# A lower bound from local energies: one C–O π bond and two lone pairs of Cr(CO)₄

Cr(CO)₄, tetrahedral at the metal. Bond lengths in Å: C4–O5 1.15. We keep 6 electrons in 4 atom-centred combinations of RHF/6-31G orbitals, and freeze the other 74. They are 1 = sp(O5), 2 = sp(C4), 3 = p(C4), 4 = p(O5). Only the Coulomb integrals (pp|qq) and the larger exchange integrals (pq|pq) are kept, and the mean field of the others is included in h.

H = Σ h_pq E_pq + ½ Σ (pq|rs) (E_pq E_rs − δ_qr E_ps), where E_pq = a†_p↑ a_q↑ + a†_p↓ a_q↓. It is defined by these rounded integrals, in units of 10 millihartree, with h_pq = h_qp and (pq|rs) = (qp|rs) = (rs|pq). Any others are zero.
h11 = −352, h22 = −264, h33 = −247, h44 = −324, h12 = 3, h34 = −19
(11|11) = 90, (11|22) = 27, (11|33) = 33, (11|44) = 76, (22|22) = 65, (22|33) = 56, (22|44) = 30, (33|33) = 63, (33|44) = 38, (44|44) = 83
(14|14) = 11, (23|23) = 9

Proved bounds are rounded outwards, and the gaps between them come from the printed numbers. Means, estimates and other approximate numbers below are rounded one at a time, so a list of them can miss its exact total in the last digit, and one that shows as zero may just be small. The bounds and gains that are used to compare choices come from unrounded coefficients, so a proof with rounded ones can differ from them. Choices that are combined are tuned again together, so their gains do not simply add.

The aim is to bound the lowest energy E with three up and three down electrons from below, using only a guess at the sizes of the ground state's amplitudes.

## A trial state

For an upper bound use a Gutzwiller state ψ. Start from the determinant with these molecular orbitals, given as unnormalized combinations of orbitals 1 to 4:
two electrons in each of (1, 0, 0, 0), (0, 1, 0, 0) and (0, 0, 3, 5)
Expand it in occupations of the original orbitals, and multiply each term by g_p for every doubly occupied p, with g = (1, 1, 0.7, 0.7).
Let z1 be the number of electrons in orbital 1 minus one, m1 its up electrons minus its down electrons, and so on. Summing exactly over the determinants of ψ gives, after rounding,
⟨z⟩ ≈ (1.00, 1.00, −0.33, 0.33)
⟨z²⟩ ≈ (1.00, 1.00, 0.43, 0.43)
The off-diagonal elements of h contribute −34.087 to its energy and the rest of H −1128.509, both rounded up, so E ≤ −1162.59.

## One square for each pair of determinants

Choose any positive number u_I for each determinant I. If H connects I and J by the element t, take the vector v = u_J |I⟩ ± u_I |J⟩, with the sign of t. The nonnegative operator |t| v v†/(u_I u_J) has that same element, and has |t| u_J/u_I and |t| u_I/u_J on its diagonal. Subtracting one of these for every such pair leaves a diagonal operator, with the values
e_I = H_II − Σ_J |H_IJ| u_J/u_I, summed over J ≠ I.
So E is at least the lowest of these local energies, which is Barta's inequality. The off-diagonal elements of H are the h_pq, for an electron that moves between p and q, and the exchange integrals (pq|pq), for two opposite spins that change places or a pair that moves. Measure the local energies from −1132, the lowest H_II, and write a determinant by what each orbital holds.

Taking every u = 1 gives Gershgorin's bound.

The lowest local energies are those of these determinants, and of any with the same sum:
|2202⟩: 0 − 2·19 − 9 = −47
|22↑↓⟩: 0 − 2·19 = −38
|2↑↓2⟩: 36 − 19 − 9 − 3 = 5
So E ≥ −1132 − 47 = −1179. The mean local energy, weighted by u², is about 26.31.
That mean is the energy of u itself when the signs are ignored, so no choice of u can give a bound above it.

## Improving the guess

Raising u for a determinant raises its own local energy and lowers its neighbours'. So u should grow where the local energy is lowest. Take u to be a product of factors g^f, like a Jastrow factor, where each f is a simple function of the occupations. These are the families to try:
- each orbital's charge: z1, z2, z3, z4
- Gutzwiller factors: z1², z2², z3², z4²
- spins across the strong hops: m3 m4
- charges across the strong hops: z3 z4
- both ends of a strong hop charged: z3² z4²
- other pairs of charges: z1 z3, z1 z4, z2 z3, z2 z4
- other coupled spins: m1 m2, m1 m4, m2 m3
A family is promising if it accounts for much of the variation in the local energy. So each round shows the share of its variance, weighted by u², that a least-squares fit gains from the family. But the bound depends only on the lowest local energies, so a family helps only if it tells those determinants from their neighbours. The last column is the lowest local energy with that family added, when all the g are tuned to make it highest (computed, not proved). We take the best by that column, for up to four rounds. After each choice we tune the g with a preference for values near 1, round them, and then adjust them in steps of 0.01 to raise the bound. That preference, as well as the rounding, can leave the bound below the value in the table.

## Round 1

| family | share of the variance | lowest local energy |
| --- | --- | --- |
| each orbital's charge | 90% | −38.0 |
| Gutzwiller factors | 45% | −42.8 |
| spins across the strong hops | 27% | −42.8 |
| charges across the strong hops | 46% | −41.9 |
| both ends of a strong hop charged | 17% | −42.8 |
| other pairs of charges | 24% | −38.0 |
| other coupled spins | 23% | −47.0 |

Take each orbital's charge. Tuning, rounding and adjusting the g gives
u = 1.64^(z2) · 0.76^(z3) · 0.8^(z4)

The lowest local energies are those of these determinants, and of any with the same sum, where the ratios are shown rounded:
|22↑↓⟩: 0 − 19·1.0526 − 19·0.9500 ≈ −38.05
|2202⟩: 0 − 38·0.9500 − 9·0.2148 ≈ −38.03
|2↑↓2⟩: 36 − 19·0.95 − 9·1.00 − 3·1.64 ≈ 4.03
So E ≥ −1132 − 38.05 = −1170.05. The mean local energy, weighted by u², is about 8.56.

## Round 2

| family | share of the variance | lowest local energy |
| --- | --- | --- |
| Gutzwiller factors | 7% | −31.0 |
| spins across the strong hops | 4% | −31.0 |
| charges across the strong hops | 4% | −31.0 |
| both ends of a strong hop charged | 5% | −31.0 |
| other pairs of charges | 4% | −38.0 |
| other coupled spins | 1% | −38.0 |

Take Gutzwiller factors. Tuning, rounding and adjusting the g gives
u = 1.69^(z1) · 1.6^(z2) · 0.45^(z3) · 0.81^(z4) · 1.02^(z1²) · 1.03^(z2²) · 0.84^(z3²) · 0.83^(z4²)

The lowest local energies are those of these determinants, and of any with the same sum, where the ratios are shown rounded:
|22↑↓⟩: 0 − 19·1.2550 − 19·0.3873 ≈ −31.20
|2202⟩: 0 − 38·0.7968 − 9·0.0791 ≈ −30.99
|2022⟩: 88 − 9·12.642 − 6·0.901 ≈ −31.18
So E ≥ −1132 − 31.21 = −1163.21. The mean local energy, weighted by u², is about −21.65.

## Round 3

| family | share of the variance | lowest local energy |
| --- | --- | --- |
| spins across the strong hops | 0% | −31.0 |
| charges across the strong hops | 0% | −31.0 |
| both ends of a strong hop charged | 0% | −31.0 |
| other pairs of charges | 5% | −31.0 |
| other coupled spins | 5% | −31.0 |

None of these beats the previous table's best by more than 2 millihartree, so stop.

## Where the slack is

The bound is about 0.62 below the upper bound. In ψ the squares account for 0.50 of that, and local energies above the lowest for 0.12. A perfect u would give about −1163.01 (computed, not proved), which is the lowest energy if every off-diagonal element of H is made negative. That is E itself, to these digits, so the fermions' signs cost nothing here.

## Result

So −1163.21 ≤ E ≤ −1162.59 is proved for this Hamiltonian. The window is 0.62 wide (about 6.2 millihartree). Diagonalizing in floating point gives E ≈ −1163.01, which isn't part of the proof.

# The same method for 6 electrons in 5 orbitals of propiolic acid

Propiolic acid (C₃H₂O₂, SMILES C#CC(=O)O, with its heavy atoms numbered from the left). Bond lengths in Å: C3–O4 1.20; C3–O5 1.34. We keep 6 electrons in 5 atom-centred combinations of RHF/6-31G* orbitals, and freeze the other 30. They are 1 = sp(C3→O5), 2 = sp(O5→C3), 3 = p(O5), 4 = p(C3), 5 = p(O4). Only the Coulomb integrals (pp|qq) and the larger exchange integrals (pq|pq) are kept, and the mean field of the others is included in h.

H = Σ h_pq E_pq + ½ Σ (pq|rs) (E_pq E_rs − δ_qr E_ps), where E_pq = a†_p↑ a_q↑ + a†_p↓ a_q↓. It is defined by these rounded integrals, in units of 5 millihartree, with h_pq = h_qp and (pq|rs) = (qp|rs) = (rs|pq). Any others are zero.
h11 = −555, h22 = −720, h33 = −618, h44 = −481, h55 = −439, h12 = −113, h34 = −28, h35 = 5, h45 = −37
(11|11) = 161, (11|22) = 114, (11|33) = 88, (11|44) = 125, (11|55) = 74, (22|22) = 211, (22|33) = 157, (22|44) = 82, (22|55) = 53, (33|33) = 158, (33|44) = 69, (33|55) = 46, (44|44) = 129, (44|55) = 76, (55|55) = 161
(14|14) = 13, (23|23) = 16

The aim is to bound the lowest energy E with three up and three down electrons from below, using only a guess at the sizes of the ground state's amplitudes.

## A trial state

For an upper bound use a Gutzwiller state ψ. Start from the determinant with these molecular orbitals, given as unnormalized combinations of orbitals 1 to 5:
two electrons in each of (18, 25, 0, 0, 0), (0, 0, 50, 9, −4) and (0, 0, −1, 22, 50)
Expand it in occupations of the original orbitals, and multiply each term by g_p for every doubly occupied p, with g = (0.85, 0.85, 0.65, 0.9, 0.5).
Summing exactly over the determinants of ψ gives, after rounding,
⟨z⟩ ≈ (−0.27, 0.27, 0.88, −0.24, 0.36)
⟨z²⟩ ≈ (0.47, 0.47, 0.88, 0.41, 0.44)
The off-diagonal elements of h contribute −301.42 to its energy and the rest of H −2021.28, both rounded up, so E ≤ −2322.70.

## One square for each pair of determinants

The off-diagonal elements of H are the h_pq, for an electron that moves between p and q, and the exchange integrals (pq|pq), for two opposite spins that change places or a pair that moves. Measure the local energies from −2061, the lowest H_II, and write a determinant by what each orbital holds.

Taking every u = 1 gives Gershgorin's bound.

The lowest local energies are those of these determinants, and of any with the same sum:
|↑↓2↑↓⟩: 3 − 2·113 − 2·37 − 28 − 5 = −330
|↑↓2↓↑⟩: 16 − 2·113 − 2·37 − 28 − 13 − 5 = −330
|↑↓202⟩: 17 − 2·113 − 2·37 − 2·28 = −339
So E ≥ −2061 − 339 = −2400. The mean local energy, weighted by u², is about −99.96.

## Improving the guess

Take u to be a product of factors g^f, like a Jastrow factor, where each f is a simple function of the occupations. These are the families to try:
- each orbital's charge: z1, z2, z3, z4, z5
- Gutzwiller factors: z1², z2², z3², z4², z5²
- spins across the strong hops: m1 m2, m4 m5
- charges across the strong hops: z1 z2, z4 z5
- both ends of a strong hop charged: z1² z2², z4² z5²
- other pairs of charges: z1 z3, z1 z4, z1 z5, z2 z3, z2 z4
- other coupled spins: m1 m4, m2 m3, m3 m4, m3 m5
The last column is the lowest local energy with that family added, when all the g are tuned to make it highest (computed, not proved).

## Round 1

| family | share of the variance | lowest local energy |
| --- | --- | --- |
| each orbital's charge | 46% | −314.0 |
| Gutzwiller factors | 13% | −325.7 |
| spins across the strong hops | 22% | −333.1 |
| charges across the strong hops | 21% | −331.9 |
| both ends of a strong hop charged | 4% | −331.9 |
| other pairs of charges | 18% | −339.0 |
| other coupled spins | 4% | −328.7 |

Take each orbital's charge. Tuning, rounding and adjusting the g gives
u = 0.76^(z1) · 0.9^(z2) · 2^(z3) · 0.83^(z4) · 0.87^(z5)

The lowest local energies are those of these determinants, and of any with the same sum, where the ratios are shown rounded:
|↑↓2↑↓⟩: 3 − 113·1.18421 − 113·0.84444 − 37·1.04819 − 37·0.95402 − 28·0.41500 − 5·0.43500 ≈ −314.11
|02↑↓2⟩: 3 − 226·0.84444 − 28·2.40964 − 37·0.95402 − 28·0.41500 − 5·2.29885 ≈ −313.73
|↑↓2↓↑⟩: 16 − 113·1.18421 − 113·0.84444 − 37·1.04819 − 37·0.95402 − 13·1.00000 − 28·0.41500 − 5·0.43500 ≈ −314.11
So E ≥ −2061 − 314.12 = −2375.12. The mean local energy, weighted by u², is about −139.47.

## Round 2

| family | share of the variance | lowest local energy |
| --- | --- | --- |
| Gutzwiller factors | 15% | −288.2 |
| spins across the strong hops | 42% | −296.8 |
| charges across the strong hops | 30% | −298.4 |
| both ends of a strong hop charged | 1% | −296.5 |
| other pairs of charges | 37% | −307.4 |
| other coupled spins | 9% | −313.3 |

Take Gutzwiller factors. Tuning, rounding and adjusting the g gives
u = 0.7^(z1) · 0.91^(z2) · 1.57^(z3) · 0.75^(z4) · 1.32^(z5) · 0.95^(z1²) · 0.95^(z2²) · 0.81^(z3²) · 1.03^(z4²) · 0.68^(z5²)

The lowest local energies are those of these determinants, and of any with the same sum, where the ratios are shown rounded:
|↑↓2↑↓⟩: 3 − 113·1.1733 − 113·0.6942 − 37·1.2327 − 28·0.6075 − 37·0.3980 − 5·0.7058 ≈ −288.90
|↑↓2↓↑⟩: 16 − 113·1.1733 − 113·0.6942 − 37·1.2327 − 28·0.6075 − 37·0.3980 − 13·1.0000 − 5·0.7058 ≈ −288.90
|20202⟩: 149 − 226·1.44044 − 74·0.81122 − 56·0.57258 − 13·1.14796 − 16·0.33596 ≈ −288.93
So E ≥ −2061 − 288.94 = −2349.94. The mean local energy, weighted by u², is about −155.05.

## Round 3

| family | share of the variance | lowest local energy |
| --- | --- | --- |
| spins across the strong hops | 38% | −288.2 |
| charges across the strong hops | 42% | −283.7 |
| both ends of a strong hop charged | 12% | −288.2 |
| other pairs of charges | 49% | −267.4 |
| other coupled spins | 14% | −288.2 |

Take other pairs of charges. Tuning, rounding and adjusting the g gives
u = 0.58^(z1) · 1.19^(z2) · 2.13^(z3) · 0.62^(z4) · 1.08^(z5) · 0.93^(z1²) · 0.92^(z2²) · 0.84^(z3²) · 0.97^(z4²) · 0.71^(z5²) · 1.26^(z1 z3) · 1.87^(z1 z4) · 1.26^(z1 z5) · 0.81^(z2 z3) · 1.54^(z2 z4)

The lowest local energies are those of these determinants, and of any with the same sum, where the ratios are shown rounded:
|02↑↓2⟩: 3 − 226·0.7178 − 28·2.1851 − 37·0.8138 − 5·1.8900 − 28·0.3038 ≈ −268.47
|↑↓↓↑2⟩: 74 − 113·1.39322 − 28·2.79923 − 113·0.52544 − 37·0.78430 − 5·2.33333 − 28·0.23717 ≈ −268.51
|↑↓↑↓2⟩: 103 − 113·1.39322 − 28·2.79923 − 113·0.52544 − 37·0.78430 − 29·1.00000 − 5·2.33333 − 28·0.23717 ≈ −268.51
So E ≥ −2061 − 268.52 = −2329.52. The mean local energy, weighted by u², is about −185.11.

## Round 4

| family | share of the variance | lowest local energy |
| --- | --- | --- |
| spins across the strong hops | 44% | −267.4 |
| charges across the strong hops | 0% | −267.4 |
| both ends of a strong hop charged | 1% | −267.4 |
| other coupled spins | 15% | −267.0 |

None of these beats the previous table's best by more than 2 millihartree, so stop.

## Where the slack is

The bound is about 6.82 below the upper bound. In ψ the squares account for 4.54 of that, and local energies above the lowest for 2.27. Rounding accounts for the remaining 0.01. A perfect u would give about −2324.41 (computed, not proved), which is the lowest energy if every off-diagonal element of H is made negative. The rest of the way to E is the price of ignoring the signs, which can't all be favourable around every loop of moves.

## Result

So −2329.52 ≤ E ≤ −2322.70 is proved for this Hamiltonian. The window is 6.82 wide (about 34 millihartree). Diagonalizing in floating point gives E ≈ −2324.39, which isn't part of the proof.

# The same method for 4 electrons in 4 orbitals of trimethylamine with its C1–N, N–C3 and N–C4 bonds stretched to 2.65 Å

Trimethylamine (C₃H₉N, SMILES CN(C)C, with its heavy atoms numbered from the left), with its C1–N, N–C3 and N–C4 bonds stretched from 1.45 to 2.65 Å. We keep 4 electrons in 4 atom-centred combinations of RHF/6-31G orbitals, and freeze the other 30. They are 1 = p(N), 2 = p′(N), 3 = sp(C3), 4 = sp(C4). Only the Coulomb integrals (pp|qq) and the larger exchange integrals (pq|pq) are kept, and the mean field of the others is included in h. Off-diagonal elements of h that are smaller than 30 millihartree are dropped.

H = Σ h_pq E_pq + ½ Σ (pq|rs) (E_pq E_rs − δ_qr E_ps), where E_pq = a†_p↑ a_q↑ + a†_p↓ a_q↓. It is defined by these rounded integrals, in units of 10 millihartree, with h_pq = h_qp and (pq|rs) = (qp|rs) = (rs|pq). Any others are zero.
h11 = −174, h22 = −174, h33 = −104, h44 = −106, h13 = −3, h23 = 5, h24 = −4
(11|11) = 66, (11|22) = 60, (11|33) = 24, (11|44) = 29, (22|22) = 67, (22|33) = 26, (22|44) = 30, (33|33) = 57, (33|44) = 16, (44|44) = 48
(12|12) = 3

The aim is to bound the lowest energy E with two up and two down electrons from below, using only a guess at the sizes of the ground state's amplitudes.

## A trial state

For an upper bound use a Gutzwiller state ψ. Start from the determinant with these molecular orbitals, given as unnormalized combinations of orbitals 1 to 4:
two electrons in each of (20, 1, 8, 8) and (1, −18, 20, −19)
Expand it in occupations of the original orbitals, and multiply each term by g_p for every doubly occupied p, with g = (0.2, 0.75, 0.15, 0.1).
Summing exactly over the determinants of ψ gives, after rounding,
⟨z⟩ ≈ (0.09, 0.08, −0.06, −0.11)
⟨z²⟩ ≈ (0.12, 0.19, 0.10, 0.13)
The off-diagonal elements of h contribute −9.78 to its energy and the rest of H −371.55, both rounded up, so E ≤ −381.33.

## One square for each pair of determinants

The off-diagonal elements of H are the h_pq, for an electron that moves between p and q, and the exchange integrals (pq|pq), for two opposite spins that change places or a pair that moves. Measure the local energies from −376, the lowest H_II, and write a determinant by what each orbital holds.

Taking every u = 1 gives Gershgorin's bound.

The lowest local energies are those of these determinants, and of any with the same sum:
|↑↑↓↓⟩: 0 − 2·5 − 2·4 − 2·3 = −24
|↑↓↓↑⟩: 3 − 3·3 − 2·4 = −14
|2↑↓0⟩: 7 − 2·5 − 4 − 3 = −10
So E ≥ −376 − 24 = −400. The mean local energy, weighted by u², is about 13.33.

## Improving the guess

Take u to be a product of factors g^f, like a Jastrow factor, where each f is a simple function of the occupations. These are the families to try:
- each orbital's charge: z1, z2, z3, z4
- Gutzwiller factors: z1², z2², z3², z4²
- spins across the strong hops: m1 m3, m2 m3, m2 m4
- charges across the strong hops: z1 z3, z2 z3, z2 z4
- both ends of a strong hop charged: z1² z3², z2² z3², z2² z4²
- other pairs of charges: z1 z2, z1 z4, z3 z4
- other coupled spins: m1 m2
The last column is the lowest local energy with that family added, when all the g are tuned to make it highest (computed, not proved).

## Round 1

| family | share of the variance | lowest local energy |
| --- | --- | --- |
| each orbital's charge | 41% | −24.0 |
| Gutzwiller factors | 52% | −10.4 |
| spins across the strong hops | 10% | −13.4 |
| charges across the strong hops | 24% | −16.2 |
| both ends of a strong hop charged | 33% | −16.2 |
| other pairs of charges | 12% | −24.0 |
| other coupled spins | 0% | −18.3 |

Take Gutzwiller factors. Tuning, rounding and adjusting the g gives
u = 0.62^(z1²) · 0.77^(z2²) · 0.54^(z3²) · 0.7^(z4²)

The lowest local energies are those of these determinants, and of any with the same sum, where the ratios are shown rounded:
|↑↑↓↓⟩: 0 − 8·0.5390 − 10·0.4158 − 6·0.3348 ≈ −10.48
|↑2↓0⟩: 10 − 8·1.86 − 5·0.70 − 6·0.33 ≈ −10.36
|2↑0↓⟩: 19 − 6·2.987 − 5·1.426 − 8·0.539 ≈ −10.36
So E ≥ −376 − 10.48 = −386.48. The mean local energy, weighted by u², is about 0.35.

## Round 2

| family | share of the variance | lowest local energy |
| --- | --- | --- |
| each orbital's charge | 54% | −7.9 |
| spins across the strong hops | 2% | −8.5 |
| charges across the strong hops | 1% | −10.0 |
| both ends of a strong hop charged | 0% | −9.9 |
| other pairs of charges | 1% | −10.0 |
| other coupled spins | 1% | −9.0 |

Take each orbital's charge. Tuning, rounding and adjusting the g gives
u = 0.58^(z1²) · 0.73^(z2²) · 0.42^(z3²) · 0.49^(z4²) · 1.32^(z1) · 1.17^(z2) · 0.87^(z3) · 0.74^(z4)

The lowest local energies are those of these determinants, and of any with the same sum, where the ratios are shown rounded:
|↑↑↓↓⟩: 0 − 4·0.5656 − 5·0.4123 − 5·0.2280 − 3·0.3696 − 4·0.2262 − 3·0.1606 ≈ −7.96
|↑2↓0⟩: 10 − 8·1.768 − 5·0.428 − 3·0.370 − 3·0.161 ≈ −7.88
|2002⟩: 46 − 8·4.420 − 6·2.706 − 3·0.786 ≈ −7.95
So E ≥ −376 − 7.96 = −383.96. The mean local energy, weighted by u², is about −4.31.

## Round 3

| family | share of the variance | lowest local energy |
| --- | --- | --- |
| spins across the strong hops | 12% | −6.2 |
| charges across the strong hops | 4% | −7.8 |
| both ends of a strong hop charged | 8% | −7.1 |
| other pairs of charges | 4% | −7.8 |
| other coupled spins | 10% | −6.5 |

Take spins across the strong hops. Tuning, rounding and adjusting the g gives
u = 0.7^(z1²) · 0.94^(z2²) · 0.47^(z3²) · 0.47^(z4²) · 1.35^(z1) · 1.2^(z2) · 0.85^(z3) · 0.73^(z4) · 0.77^(m1 m3) · 0.75^(m2 m3) · 0.87^(m2 m4)

The lowest local energies are those of these determinants, and of any with the same sum, where the ratios are shown rounded:
|↑↑↓↓⟩: 0 − 4·0.47 − 5·0.31 − 3·0.30 − 5·0.16 − 4·0.18 − 3·0.12 ≈ −6.21
|↑↓↓↑⟩: 3 − 4·0.842 − 3·0.798 − 3·0.536 − 4·0.312 − 3·0.213 ≈ −6.26
|↑2↓0⟩: 10 − 4·2.110 − 4·1.187 − 5·0.273 − 3·0.402 − 3·0.160 ≈ −6.24
So E ≥ −376 − 6.26 = −382.26. The mean local energy, weighted by u², is about −4.85.

## Round 4

| family | share of the variance | lowest local energy |
| --- | --- | --- |
| charges across the strong hops | 5% | −6.0 |
| both ends of a strong hop charged | 4% | −5.9 |
| other pairs of charges | 5% | −6.0 |
| other coupled spins | 0% | −6.2 |

Take both ends of a strong hop charged. Tuning, rounding and adjusting the g gives
u = 0.7^(z1²) · 0.88^(z2²) · 0.42^(z3²) · 0.4^(z4²) · 1.48^(z1) · 1.22^(z2) · 0.84^(z3) · 0.65^(z4) · 0.78^(m1 m3) · 0.75^(m2 m3) · 0.85^(m2 m4) · 1.04^(z1² z3²) · 1.16^(z2² z3²) · 1.15^(z2² z4²)

The lowest local energies are those of these determinants, and of any with the same sum, where the ratios are shown rounded:
|↑↑↓↓⟩: 0 − 4·0.484 − 5·0.310 − 3·0.315 − 5·0.147 − 4·0.137 − 3·0.102 ≈ −6.02
|↑↓↑↓⟩: 3 − 3·1.2797 − 5·0.7044 − 5·0.3339 ≈ −6.03
|20↑↓⟩: 6 − 4·1.1375 − 5·0.8481 − 3·0.6795 − 3·0.3950 ≈ −6.01
So E ≥ −376 − 6.04 = −382.04. The mean local energy, weighted by u², is about −5.09.

## Where the slack is

The bound is about 0.71 below the upper bound. In ψ the squares account for 0.26 of that, and local energies above the lowest for 0.44. Rounding accounts for the remaining 0.01. A perfect u would make all the local energies equal, and give about −381.56 (computed, not proved), which is the lowest energy if every off-diagonal element of H is made negative. The rest of the way to E is the price of ignoring the signs, which can't all be favourable around every loop of moves.

## Result

So −382.04 ≤ E ≤ −381.33 is proved for this Hamiltonian. The window is 0.71 wide (about 7.1 millihartree). Diagonalizing in floating point gives E ≈ −381.53, which isn't part of the proof.